Building a superpotential for the Hellmann pseudopotential, one function at a time

In the continuum in three dimensions, H = −½∇² + V(r) in atomic units, with V(r) = −1/r + 0.5e^(−0.5r)/r. Bound the lowest level E with ℓ = 0 and with ℓ = 1 by factorizing H. Errors are relative to the binding energy.

Bounds are rounded outwards (lower ones down, upper ones up). Errors come from the printed numbers, unless stated otherwise; those marked "under" are worst cases, rounded up.

For ℓ = 0 and any φ(r), let A = d/dr − 1/r + φ. On reduced radial functions H = ½A†A + L, where L = V + ½(φ′ + 2φ/r − φ²), so E ≥ inf L (Barta), as A†A ≥ 0. If the solution of Au = 0 has a finite norm and energy, it gives the upper bound ⟨L⟩. Maximizing inf L is a convex problem. Of 27 candidate terms, each step adds the one that does best and can be rounded and proved in interval arithmetic, with near ties going to the shorter formula. A few of the others, picked by rank, are compared with it, using unrounded and uncertified optima. The tables give each step's bounds, L at a few radii, and the time to round and prove the lower bound. Errors are measured from the middle of the node count's interval.

1. Alone, a constant leaves an error of 6.9%. Using 1/(10 + r) instead would make it 2.4 times as large, and using e^(−0.1r) instead would make it 2.6 times as large. With φ = 0.6, L = −0.4/r − 0.18 + 0.5e^(−0.5r)/r ≥ −0.29, tightest at r ≈ 1.6. Here u = r exp(−0.6r).
2. Adding r/(25 + r²) removes 90% of the error. That gain would be 97% as large with r e^(−0.2r), 91% with r e^(−0.04r²) and under 1% with 1/r. With φ = 0.51 + 1.24r/(25 + r²), L = −0.49/r − 0.13005 + 0.5e^(−0.5r)/r + 1.86/(25 + r²) − 0.6324r/(25 + r²) − 2.0088r²/(25 + r²)² ≥ −0.273, tightest at r ≈ 3.0. Here u = r (25 + r²)^(−0.62) exp(−0.51r).
3. Adding 1/(5 + r) removes 78% of the error. That gain would be 85% as large with r e^(−0.04r²), 46% with r/√(100 + r²) and under 1% with 1/r. With φ = 0.737 + 0.37r/(25 + r²) − 1.157/(5 + r), L = −0.263/r − 0.2715845 − 1.157/(r(5 + r)) + 0.852709/(5 + r) + 0.5e^(−0.5r)/r + 0.555/(25 + r²) − 0.27269r/(25 + r²) − 0.0908245/(5 + r)² + 0.42809r/((5 + r)(25 + r²)) − 0.43845r²/(25 + r²)² ≥ −0.27161, tightest at r ≈ 1.0, 3.5 and ∞.
4. Adding 1/(10 + r) removes 86% of the error. That gain would be 85% as large with r e^(−0.2r). With φ = 0.7352 + 0.137r/(25 + r²) − 2.017/(5 + r) + 1.6821/(10 + r), φ′ = −0.137(5 + r)(r − 5)/(25 + r²)² + 2.017/(5 + r)² − 1.6821/(10 + r)² and L ≥ −0.271271, tightest at r ≈ 0.82 and 2.7.
5. Adding r e^(−0.1r) removes 72% of the error. That gain would be 99.6% as large with e^(−0.2r). With φ = 0.725 + 0.096r/(25 + r²) − 2.03/(5 + r) + 1.81/(10 + r) + 0.002657r e^(−0.1r), φ′ = −0.096(5 + r)(r − 5)/(25 + r²)² + 2.03/(5 + r)² − 1.81/(10 + r)² + 0.0002657(10 − r)e^(−0.1r) and L ≥ −0.27123, tightest at r ≈ 1.3 and 3.6.

A validated node count gives −0.271213699 < E < −0.271213697.
step | lower | error | upper | error | L(0.3) | L(1.1) | L(2.2) | L(3.8) | L(7) | time
1 | −0.29 | 6.9% | −0.27051 | 0.26% | −0.079 | −0.281 | −0.286 | −0.266 | −0.235 | 5 ms
2 | −0.273 | 0.66% | −0.271143 | 0.026% | −0.2626 | −0.2724 | −0.2723 | −0.2717 | −0.2506 | 20 ms
3 | −0.27161 | 0.15% | −0.27121295 | 0.00028% | −0.26399 | −0.27160 | −0.27135 | −0.27157 | −0.26919 | 60 ms
4 | −0.271271 | 0.021% | −0.271213612 | 0.000032% | −0.271175 | −0.271262 | −0.271258 | −0.271195 | −0.270440 | 0.1 s
5 | −0.27123 | 0.0060% | −0.2712136974 | under 6×10⁻⁷% | −0.270972 | −0.271227 | −0.271217 | −0.271229 | −0.271186 | 0.2 s

Refitting without one term multiplies the final unrounded error by 13 (a constant), 3.9 (r/(25 + r²)), 56 (1/(5 + r)), 24 (1/(10 + r)) and 3.6 (r e^(−0.1r)). At step 2 the dual optimum (uncertified), the lowest-energy distribution that these terms can't rule out, puts probabilities 0.29 and 0.71 at r ≈ 0.82 and 2.9. Its ⟨r⟩ ≈ 2.30 and ⟨V⟩ ≈ −0.452 compare with the true 2.42 and −0.453.

For ℓ = 1, L = V + ½(φ′ + 4φ/r − φ²).

1. Alone, a constant leaves an error of 5.7%. Using 1/(20 + r) instead would make it 2.4 times as large, and using e^(−0.05r) instead would make it 2.7 times as large. With φ = 0.42, L = −0.16/r − 0.0882 + 0.5e^(−0.5r)/r ≥ −0.1121, tightest at r ≈ 4.7. Here u = r² exp(−0.42r).
2. Adding r/√(25 + r²) removes 96% of the error. That gain would be 94% as large with r e^(−0.1r). With φ = 0.293 + 0.1603r/√(25 + r²), L = −0.414/r − 0.0429245 + 0.40075/√(25 + r²) − 0.0469679r/√(25 + r²) + 0.5e^(−0.5r)/r − 0.012848045r²/(25 + r²) − 0.08015r²/(25 + r²)^(3/2) ≥ −0.10623, tightest at r ≈ 3.2 and 7.7. Here u = r² exp(−0.293r − 0.1603√(25 + r²)).
3. Adding r/√(4 + r²) removes 56% of the error. That gain would be 95% as large with r/(4 + r²). With φ = 5/19 + 0.148r/√(25 + r²) + 0.0403r/√(4 + r²), φ′ = 3.7/(25 + r²)^(3/2) + 0.1612/(4 + r²)^(3/2) and L ≥ −0.106109, tightest at r ≈ 2.3 and 6.5.

A validated node count gives −0.106012625 < E < −0.106012623.
step | lower | error | upper | error | L(1) | L(3.5) | L(5.6) | L(8.6) | L(10) | time
1 | −0.1121 | 5.7% | −0.10558 | 0.41% | 0.0551 | −0.1091 | −0.1113 | −0.1060 | −0.1039 | 6 ms
2 | −0.10623 | 0.21% | −0.1060100 | 0.0025% | −0.0854 | −0.10620 | −0.10617 | −0.10622 | −0.10617 | 30 ms
3 | −0.106109 | 0.091% | −0.10601243 | 0.00018% | −0.10327 | −0.106005 | −0.106089 | −0.106015 | −0.105888 | 60 ms

At step 3 the dual optimum (uncertified), the lowest-energy distribution that these terms can't rule out, puts probabilities 0.166 and 0.834 at r ≈ 2.28 and 6.37. Its ⟨r⟩ ≈ 5.69 and ⟨V⟩ ≈ −0.189 compare with the true 6.00 and −0.189.

These factorizations alone put the excitation energy between 0.16510 and 0.16522.